An angle-dependent inverse-square term in two dimensions

(a) In polar coordinates in two dimensions, let K = −∇² − 2/r + V(θ)/r² with V = 2 + (1/2) cos θ + (1/4) cos 2θ (ħ²/2m = 1). Decide whether K is bounded below, and if so enclose its lowest energy E₀.
(b) As in (a), with V = 4 + 4 cos θ + (1/4) cos 2θ.
(c) As in (a), with V = 8 + 9 cos θ + (1/4) cos 2θ.

Bounds are rounded outwards (lower ones down, upper ones up). Gaps and percentages come from the rounded numbers as printed.

(a) Let Λ be the lowest level of the angular operator H = −d²/dθ² + V. The radial problem has Λ/r², so by Hardy's inequality K is bounded below if Λ > 0, and not if Λ < 0. The ground state of H has no node, so work among states even in θ. With c = cos θ ∈ [−1, 1], V = c²/2 + c/2 + 7/4.

For real W(θ), integrating ‖ψ′ + Wψ‖² by parts gives H = A†A + U, with A = d/dθ + W and U = V + W′ − W². As A†A ≥ 0, Λ ≥ inf U, and a number lies under U if the difference can be written with no negative term. With W = (bc + a) sin θ, U = b²c⁴ + 2abc³ + (a² − b² + 2b + 1/2)c² + (−2ab + a + 1/2)c − a² − b + 7/4, and inf U is largest near a = −0.356 and b = −0.242. For W = (−6c/25 − 9/25) sin θ,
  W′ = −12c²/25 − 9c/25 + 6/25 and W² = −36c⁴/625 − 108c³/625 − 9c²/125 + 108c/625 + 81/625
  U = 36c⁴/625 + 108c³/625 + 23c²/250 − 41c/1250 + 4651/2500
  U − 371/200 = (c − 1/6)²[(c + 1)(36c/625 + 84/625) + 1/150] + (1/75)(c + 1/3)² ≥ 0
so Λ ≥ 371/200 = 1.855.

Take ψ = 1 − 2c/5, so that ψ′ = (2/5) sin θ. Averaging over the normalized measure, ⟨cⁿ⁺²⟩/⟨cⁿ⟩ = (n + 1)/(n + 2) and odd moments vanish, so ⟨c²⟩ = 1/2 and ⟨c⁴⟩ = 3/8. Then
  norm = ⟨4c²/25 − 4c/5 + 1⟩ = 2/25 + 1 = 27/25
  kinetic = ⟨−4c²/25 + 4/25⟩ = −2/25 + 4/25 = 2/25
  potential = ⟨2c⁴/25 − 8c³/25 + 19c²/50 − 9c/10 + 7/4⟩ = 3/100 + 19/100 + 7/4 = 197/100
and Λ ≤ (2/25 + 197/100)/(27/25) = 205/108 < 1.8982.

So K is bounded below. Its Friedrichs extension has E₀ = −4/(1 + 2√Λ)², which increases with Λ: E₀ ≥ −4/(1 + 2√(371/200))² > −0.2885 and E₀ ≤ −4/(1 + 2√(205/108))² = −4/(1 + √615/9)² < −0.2836.

So −0.2885 ≤ E₀ ≤ −0.2836, a gap of 1.7% of the binding energy. Numerically (uncertified) E₀ ≈ −0.28392. On the same scale the lower bound misses it by 1.6%, and the upper by 0.11%.

(b) With c = cos θ ∈ [−1, 1], V = c²/2 + 4c + 15/4.

With W = (bc + a) sin θ, U = b²c⁴ + 2abc³ + (a² − b² + 2b + 1/2)c² + (−2ab + a + 4)c − a² − b + 15/4, and inf U is largest near a = −1.57 and b = −0.387. For W = (−2c/5 − 79/50) sin θ,
  W′ = −4c²/5 − 79c/50 + 2/5 and W² = −4c⁴/25 − 158c³/125 − 5841c²/2500 + 158c/125 + 6241/2500
  U = 4c⁴/25 + 158c³/125 + 5091c²/2500 + 289c/250 + 2067/1250
  U − 143/100 = (c + 1)[(c + 1/2)²(4c/25 + 299599/335000) + (16641/335000)(c − 5/258)²] ≥ 0
so Λ ≥ 143/100 = 1.43.

Take ψ = 1 − 2c + c², so that ψ′ = (2 − 2c) sin θ. Averaging over the normalized measure, ⟨cⁿ⁺²⟩/⟨cⁿ⟩ = (n + 1)/(n + 2) and odd moments vanish, so ⟨c²⟩ = 1/2, ⟨c⁴⟩ = 3/8 and ⟨c⁶⟩ = 5/16. Then
  norm = ⟨c⁴ − 4c³ + 6c² − 4c + 1⟩ = 3/8 + 3 + 1 = 35/8
  kinetic = ⟨−4c⁴ + 8c³ − 8c + 4⟩ = −3/2 + 4 = 5/2
  potential = ⟨c⁶/2 + 2c⁵ − 37c⁴/4 + 7c³ + 7c² − 11c + 15/4⟩ = 5/32 − 111/32 + 7/2 + 15/4 = 63/16
and Λ ≤ (5/2 + 63/16)/(35/8) = 103/70 < 1.4715.

So K is bounded below. Its Friedrichs extension has E₀ = −4/(1 + 2√Λ)², which increases with Λ: E₀ ≥ −4/(1 + 2√(143/100))² = −4/(1 + √143/5)² > −0.3478 and E₀ ≤ −4/(1 + 2√(103/70))² < −0.3407.

So −0.3478 ≤ E₀ ≤ −0.3407, a gap of 2.1% of the binding energy. Numerically (uncertified) E₀ ≈ −0.34263. On the same scale the lower bound misses it by 1.5%, and the upper by 0.56%.

(c) With c = cos θ ∈ [−1, 1], V = c²/2 + 9c + 31/4.

With W = (bc + a) sin θ, U = b²c⁴ + 2abc³ + (a² − b² + 2b + 1/2)c² + (−2ab + a + 9)c − a² − b + 31/4, and inf U is largest near a = −2.49 and b = −0.550. For W = (−9c/16 − 5/2) sin θ,
  W′ = −9c²/8 − 5c/2 + 9/16 and W² = −81c⁴/256 − 45c³/16 − 1519c²/256 + 45c/16 + 25/4
  U = 81c⁴/256 + 45c³/16 + 1359c²/256 + 59c/16 + 33/16
  U − 19/16 = (c + 1)[(c + 2/3)²(81c/256 + 495/256) + (9/64)(c + 1/3)²] ≥ 0
so Λ ≥ 19/16 = 1.1875.

Take ψ = 1 − 4c + 3c², so that ψ′ = (4 − 6c) sin θ. Averaging over the normalized measure, ⟨cⁿ⁺²⟩/⟨cⁿ⟩ = (n + 1)/(n + 2) and odd moments vanish, so ⟨c²⟩ = 1/2, ⟨c⁴⟩ = 3/8 and ⟨c⁶⟩ = 5/16. Then
  norm = ⟨9c⁴ − 24c³ + 22c² − 8c + 1⟩ = 27/8 + 11 + 1 = 123/8
  kinetic = ⟨−36c⁴ + 48c³ + 20c² − 48c + 16⟩ = −27/2 + 10 + 16 = 25/2
  potential = ⟨9c⁶/2 + 69c⁵ − 541c⁴/4 + 8c³ + 99c² − 53c + 31/4⟩ = 45/32 − 1623/32 + 99/2 + 31/4 = 127/16
and Λ ≤ (25/2 + 127/16)/(123/8) = 109/82 < 1.3293.

So K is bounded below. Its Friedrichs extension has E₀ = −4/(1 + 2√Λ)², which increases with Λ: E₀ ≥ −4/(1 + 2√(19/16))² = −4/(1 + √19/2)² > −0.3957 and E₀ ≤ −4/(1 + 2√(109/82))² < −0.3660.

So −0.3957 ≤ E₀ ≤ −0.3660, a gap of 7.6% of the binding energy. Numerically (uncertified) E₀ ≈ −0.39133. On the same scale the lower bound misses it by 1.1%, and the upper by 6.5%.